Handy–Bessis bounds for a linear rotor in the potential 5 cos²θ, with M = 3

A linear rigid rotor at an angle θ to a field has H = J² + V, with V = 5 cos²θ, in units of its rotational constant. Its angular momentum about the field is M = 3, and J is not truncated. Bound the lowest level of this sector, E₀.

Bounds, including derived ones, are rounded outwards (lower ones down, upper ones up). Widths and widening factors come from the printed numbers.

Let z = cos θ, with a prime for d/dz. The lowest state has no node, so μₜ = ∫zᵗ Gψ dz, with G = (1 − z²)^(3/2), are the moments of a positive measure. For a test function Gh, (H − E)Gh = GR with
  R = (z² − 1)h″ + 8zh′ + (5z² + 12 − E)h.
At E = E₀, ∫GRψ dz = 0. Taking h = zᵗ for even t gives
  5μₜ₊₂ + [(t + 3)(t + 4) − E]μₜ − t(t − 1)μₜ₋₂ = 0
With μ₀ = 1, in terms of E alone,
  μ₂ = −2.4 + 0.2E
  μ₄ = 14.8 − 1.68E + 0.04E²
  μ₆ = −171.52 + 22.256E − 0.784E² + 0.008E³
  μ₈ = (1985100 − 278120E + 11752E² − 188E³ + E⁴)/625
  μ₁₀ = (−268036400 + 39475900E − 1856824E² + 36848E³ − 320E⁴ + E⁵)/3125

Their Hankel matrix must be positive, also when weighted by 1 − z². For instance,
  μ₄ − μ₂² = 9.04 − 0.72E ≥ 0
  μ₂μ₆ − μ₄² = (120380 − 23744E + 1454E² − 26E³)/625 ≥ 0
Where that fails, some h has R > 0, which the integral above forbids at E₀. At E = 12.4,
  h = −z² + 4.7
  h′ = −2z
  h″ = −2
  R = −5z⁴ + 5.9z² + 0.12
R is positive for −1 < z < 1, with minimum 0.12 at z = 0. As h > 0 too, the local energy E + R/h exceeds E, and E₀ > 12.4 (Barta).
At E = 12.57,
  h = z² − 3.7
  h′ = 2z
  h″ = 2
  R = 5z⁴ − 1.07z² + 0.109
R is positive for −1 < z < 1, with minimum 0.052 at z ≈ ±0.327. Here h < 0, so the local energy E + R/h is below E, and E₀ < 12.57.
The table has the best bounds found as more moments are used, each with an exactly checked h. Diagonalization guides the search for E. The interval's width is relative to the first excitation energy in this sector, E₁ − E₀ ≈ 8.80.

moments up to | largest parity block | E₀ | width | seconds
z² | 1 | [11.9, 17.1] | 0.59 | 0.02
z⁴ | 2 | [12.44, 12.556] | 0.013 | 0.02
z⁶ | 2 | [12.53170, 12.5337] | 2.3×10⁻⁴ | 0.03
z⁸ | 3 | [12.532156, 12.532178] | 2.5×10⁻⁶ | 0.04
z¹⁰ | 3 | [12.53217196, 12.53217215] | 2.2×10⁻⁸ | 0.03

With moments up to z⁴: leaving out the matrix weighted by 1 − z² widens the interval to [11.9, 12.556], by a factor of 5.7.

Perturbation theory about the free rotor multiplies its lowest state by 1 + h₁ + h₂ + …, with
  h₁ = −(5/18)z²
  h₂ = (800z² + 2025z⁴)/64152
Its partial sums, of the terms as rounded, compare with the best bounds on E₀ as follows.

order | energy term | sum | (sum − nearer bound)/(E₁ − E₀)
0 and 1 | 113/9 ≈ 12.555555556 | 12.555555556 | 0.0027
2 | −200/8019 ≈ −0.024940766 | 12.530614790 | −1.8×10⁻⁴
3 | ≈ 0.001657981 | 12.532272771 | 1.1×10⁻⁵
4 | ≈ −0.000106151 | 12.532166620 | −6.1×10⁻⁷
5 | ≈ 0.000005562 | 12.532172182 | 3.6×10⁻⁹
6 | ≈ −0.000000155 | 12.532172027 | inside the bounds

Let E* be the lowest level for M = 4. With test functions (1 − z²)² h,
  R = (z² − 1)h″ + 10zh′ + (5z² + 20 − E)h
  5μₜ₊₂ + [(t + 4)(t + 5) − E]μₜ − t(t − 1)μₜ₋₂ = 0
  μ₂ = −4 + 0.2E
  μ₄ = 34 − 2.48E + 0.04E²
  μ₆ = −499.2 + 42.992E − 1.072E² + 0.008E³
At E = 20.35,
  h = −z² + 5.5
  h′ = −2z
  h″ = −2
  R = −5z⁴ + 5.85z² + 0.075
R is positive for −1 < z < 1, with minimum 0.075 at z = 0. Also h > 0, so E* > 20.35.
At E = 20.46,
  h = z² − 4.5
  h′ = 2z
  h″ = 2
  R = 5z⁴ − 0.96z² + 0.07
R is positive for −1 < z < 1, with minimum 0.024 at z ≈ ±0.310. Here h < 0, so the local energy E + R/h is below E, and E* < 20.46.
Moments up to z¹⁰ put E* in [20.44077900, 20.44077907], and E* − E₀ in [7.90860685, 7.90860711].